The ground-state spin of Fe₁₃ as a ring of 13 with third-neighbour bonds

All 13 sites are Fe³⁺ (s = 5/2). H = Σ J Sᵢ·Sⱼ over 26 bonds (model values, cm⁻¹):
J = 40 on 1–2, 1–13, 2–3, 3–4, 4–5, 5–6, 6–7, 7–8, 8–9, 9–10, 10–11, 11–12, 12–13
J = 10 on 1–4, 1–11, 2–5, 2–12, 3–6, 3–13, 4–7, 5–8, 6–9, 7–10, 8–11, 9–12, 10–13
Without diagonalizing, which total spin from 1/2 to 65/2 has the least energy E(S)? M is the total Sᶻ.

Bounds, including those in the coupled state's steps, are rounded outwards (lower ones down, upper ones up). Differences and the percentage come from the printed bounds.

Lieb–Mattis fails on the loop 1–2–5–8–11–1, with its 5 antiferromagnetic bonds. A best collinear state turns 2, 4, 6, 8, 10, 12 down and frustrates 1–11, 1–13, 2–12, 3–13, for an energy −4062.5 + 2×437.5 = −3187.5 and |M| = 5/2.

S(A) sums the spins on the sites A, and a ⊗ b → c gives the sizes of two spins and of their sum. In a coupled state Sᵢ acts as gᵢS(A) (projection theorem), with g = 1 at first. Joining A to B adds the energy K times the product S(A)·S(B), where K = Σ J gᵢgⱼ over the bonds between them:
  Align S(1,12) to 5: g = 1/2.
  Align S(2,11,13) to 15/2: g = 1/3.
  Align S(4,6,8) to 15/2: g = 1/3.
  Align S(7,9) to 5: g = 1/2.
  S(4,6,8) with S₅, 15/2 ⊗ 5/2 → 5: product (30 − 63.75 − 8.75)/2 = −21.25, K = 2×40×(1/3) + 10×(1/3) = 30, energy −637.5; g scales by (63.75 − 21.25)/30 = 17/12 and −5/12.
  S(4,5,6,8) with S₁₀, 5 ⊗ 5/2 → 15/2: product (63.75 − 30 − 8.75)/2 = 12.5, K = 0, energy 0; g scales by (30 + 12.5)/63.75 = 2/3 and 1/3.
  S(4,5,6,8,10) with S(7,9), 15/2 ⊗ 5 → 5/2: product (8.75 − 63.75 − 30)/2 = −42.5, K = 2×10×(17/54)×(1/2) + 3×40×(17/54)×(1/2) + 10×(1/3)×(1/2) + 40×(1/3)×(1/2) = 820/27, energy −34850/27; g scales by (63.75 − 42.5)/8.75 = 17/7 and −10/7.
  S(1,12) with S(2,11,13), 5 ⊗ 15/2 → 5/2: product (8.75 − 30 − 63.75)/2 = −42.5, K = 4×40×(1/3)×(1/2) + 2×10×(1/3)×(1/2) = 30, energy −1275; g scales by (30 − 42.5)/8.75 = −10/7 and 17/7.
  S(1,2,11,12,13) with S(4…10), 5/2 ⊗ 5/2 → 3: product (12 − 8.75 − 8.75)/2 = −2.75, K = 10×(−5/7)×(289/378) + 10×(−85/126)×(17/21) + 10×(289/378)×(17/21) + 40×(17/21)×(17/21) + 10×(−5/7)×(−5/7) + 10×(17/21)×(17/21) > 33.13, energy < −91.1; g scales by 1/2 and 1/2.
  S(1,2,4…13) with S₃, 3 ⊗ 5/2 → 1/2: product (0.75 − 12 − 8.75)/2 = −10, K = 40×(17/42) + 40×(289/756) + 10×(289/756) + 10×(17/42) = 2125/54, energy −10625/27.
So min E ≤ −637.5 − 34850/27 − 1275 − 91.1 − 10625/27 < −3687.8, with S = 1/2. A matrix-product state certifies E(1/2) ≤ −4244.7. Any sector with a lower bound above that is out.

Split H − 160M into solvable pieces and their symmetry images, whose minima add up to a lower bound. M′ is a piece's own M:
  10 S₁·S₂ − 20M′ is least at 5/2 ⊗ 5/2 → 1: 10×(−7.75) − 20×1 = −97.5 [13 images]
  10 S(1,3)·S(2,4) − 30M′ is least at 5 ⊗ 5 → 2: 10×(−27) − 30×2 = −330 [13 images]
Bonds in several pieces get their full J: 4×10 = 40 on 1–2 (and bonds equivalent by symmetry). The pieces' fields total 4×30 + 2×20 = 160 on every site. The sum is −13×97.5 − 13×330 = −5557.5, so at M = S, E(S) ≥ −5557.5 + 160S. That reaches −4244.7 at S ≈ 8.21, and excludes S ≥ 17/2.

A moment bound minimizes ⟨H⟩ requiring only ⟨O†O⟩ ≥ 0 for spin polynomials O of a given degree (at degree 3, scalars and vectors on connected sites), and that S² acts as S(S+1) in the moments used. Optimality adds two facts about a sector's lowest state: ⟨[H, Sᵢ·Sⱼ×Sₖ]⟩ = 0, and ⟨[O, [H, O]]⟩ ≥ 0 for O = Σ c Sᵢ·Sⱼ. Certified bounds on E(S) (costs are for S = 1/2), with a dash where one wasn't run:
S | multiplets | degree 1 (6 moments, <0.1 s) ≥ | degree 2 (153, 0.3 s) ≥ | + optimality (153, 0.4 s) ≥ | + degree 3 (1379, 10 s) ≥ | trial ≤
1/2 | 2.1×10⁷ | −5263.7 | −4278.6 | −4271.7 | −4249.9 | −4244.7
3/2 | 4.0×10⁷ | −5241.5 | −4258.2 | −4249.8 | −4229.0 | −4213.9
5/2 | 5.6×10⁷ | −5204.4 | −4222.7 | – | – | –
7/2 | 6.9×10⁷ | −5152.6 | −4171.5 | – | – | –
9/2 | 7.7×10⁷ | −5085.9 | −4104.0 | – | – | –
11/2 | 8.1×10⁷ | −5004.4 | −4020.2 | – | – | –
13/2 | 8.0×10⁷ | −4908.1 | −3920.4 | – | – | –
15/2 | 7.6×10⁷ | −4796.9 | −3805.0 | – | – | –
The spins not listed are already excluded.

Degree 1 removes none; degree 2 removes S = 5/2 to 15/2; optimality removes none; degree 3 removes S = 3/2. E(1/2) is enclosed to 5.2 cm⁻¹ (0.12% of 4244.7). So the ground state has S = 1/2, and not the collinear 5/2. The lowest level of another spin lies between −4229 + 4244.7 = 15.7 and −4213.9 + 4249.9 = 36 cm⁻¹ higher.

Uncertified, symmetrized ⟨Sᵢ·Sⱼ⟩ at S = 1/2 in the last relaxation (trial state in brackets), for one bond of each symmetry class: −7.02 (−7.01) on 1–2, −4.61 (−4.60) on 1–4.